Bounds on the pair-binding energy of a Möbius ladder with 6 rungs in the attractive Hubbard model

The 12 sites have one orbital each, and the 18 bonds are 1–2–…–12, 1–7, 1–12, 2–8, 3–9, 4–10, 5–11 and 6–12. The Hamiltonian is H = −t Σ hᵢⱼ + U Σ nᵢ↑nᵢ↓, where hᵢⱼ = Σσ (c†ᵢσ cⱼσ + h.c.) hops along a bond. Here t = 1 and U = −1, so energies are in units of t.

E(N) is the lowest energy of this finite lattice model with N electrons and any spin. We bound Δ = E(10) + E(8) − 2E(9).

Bounds are rounded outwards (lower ones down, upper ones up). Differences and percentages come from the printed numbers.

The one-electron levels are −3, −2 (twice), −0.732 (twice), 0 (twice), 1 (three times) and 2.732 (twice), so nine free electrons leave an open shell, with three in the two orbitals at −0.732.

energy | N = 8 | N = 9 | N = 10 | second difference
free electrons | −15.464 | −16.196 | −16.928 | 0.000
least interaction energy | −4 | −4 | −5 | −1
best determinant found (upper bounds) | −16.845 | −17.866 | −19.011 | −0.124
Lanczos vector (upper bounds) | −17.041 | −18.020 | −19.202 | −0.203

The Lanczos vectors have spins 0, 1/2 and 0. To prove Δ < 0, a lower bound on E(9) must exceed the mean of its neighbours' upper bounds, −18.1215. For each N we minimize ⟨H⟩ over moments for which ⟨A†B⟩ is a positive semidefinite matrix and ⟨A†(Σnᵢ − N)⟩ = 0, averaging over the 24 permutations of the sites that preserve H, and verify the dual solution in interval arithmetic. For N = 9 every multiplet has a member with total Sᶻ = ½, so that is fixed too. Rung 0 draws A and B from 1, cᵢσ, nᵢ, nᵢ↑nᵢ↓, cᵢ↑cᵢ↓ and the spins Sᵢ, and each later rung adds a family, all together with adjoints, spin-rotated images and i ↔ j.

rung | added | most moments | seconds | E(8) ≥ | E(9) ≥ | E(10) ≥ | Δ ≥ | Δ ≤
0 | – | 63 | 0.4 | −19.465 | −20.197 | −21.929 | −5.354 | 4.151
1 | nᵢ↓cᵢ↑ on the 12 sites | 87 | 0.2 | −17.434 | −18.388 | −19.433 | −0.827 | 0.533
2 | c†ⱼ↓cᵢ↑cᵢ↓ on the 18 bonds | 210 | 0.6 | −17.392 | −18.339 | −19.422 | −0.774 | 0.435
3 | nᵢcⱼ↑ on the 18 bonds | 411 | 1.6 | −17.215 | −18.180 | −19.309 | −0.484 | 0.117
4 | c†c and cc on all 66 pairs (the D, Q and G conditions) | 1079 | 30 | −17.087 | −18.070 | −19.235 | −0.282 | −0.103
5 | c†ₖ↓cᵢ↑cᵢ↓ on the 24 pairs i, k two bonds apart | 1420 | 30 | −17.078 | −18.063 | −19.231 | −0.269 | −0.117
6 | nᵢcₖ↑ on the 24 pairs i, k two bonds apart | 1821 | 44 | −17.074 | −18.058 | −19.229 | −0.263 | −0.127
7 | Sᶻᵢcⱼ↑ + S⁻ᵢcⱼ↓ on the 18 bonds | 2280 | 52 | −17.065 | −18.051 | −19.223 | −0.248 | −0.141

Rung 4 is the first to prove Δ < 0, so no chemical potential makes N = 9 the ground state. Moving one electron between two separate copies that hold 9 each lowers their total energy by 0.141 to 0.248. Rung 7 shows that the determinants' −0.124 is too high. The last brackets on the three energies are 0.024, 0.031 and 0.021 wide, which makes that on Δ 0.107 wide, or 53% of the trial states' |Δ|.

Rung 7 gives these bounds when it is told less about the sector. With only the mean number fixed, it admits an equal mixture of 8 and 10 electrons, so no list of operators could prove Δ < 0.

rung 7 with | E(8) ≥ | E(9) ≥ | E(10) ≥ | Δ ≥ | Δ ≤
no condition on Sᶻ | −17.065 | −18.102 | −19.223 | −0.248 | −0.039
only ⟨Σnᵢ⟩ = N | −17.065 | −18.152 | −19.223 | −0.248 | 0.061

These are some of the last rung's uncertified moments, with the symmetry-averaged trial states' in brackets.

moment | N = 8 | N = 9 | N = 10
⟨n₁⟩ | 0.667 (0.667) | 0.750 (0.750) | 0.833 (0.833)
Σ⟨nᵢ↑nᵢ↓⟩ | 1.789 (1.740) | 2.049 (1.984) | 2.516 (2.470)

Around other electron numbers, rung 7 gives:

N | E(N) ≥ | E(N) ≤ | Δ ≥ | trial Δ | Δ ≤
5 | −12.580 | −12.572 | – | – | –
6 | −14.853 | −14.848 | 1.262 | 1.285 | 1.295
7 | −15.854 | −15.839 | −0.240 | −0.211 | −0.181
8 | −17.065 | −17.041 | 0.177 | 0.223 | 0.271
9 | −18.051 | −18.020 | −0.248 | −0.203 | −0.141
10 | −19.223 | −19.202 | 0.704 | 0.774 | 0.816
11 | −19.649 | −19.610 | −0.274 | −0.203 | −0.125
12 | −20.271 | −20.221 | 0.140 | 0.232 | 0.332
13 | −20.653 | −20.600 | – | – | –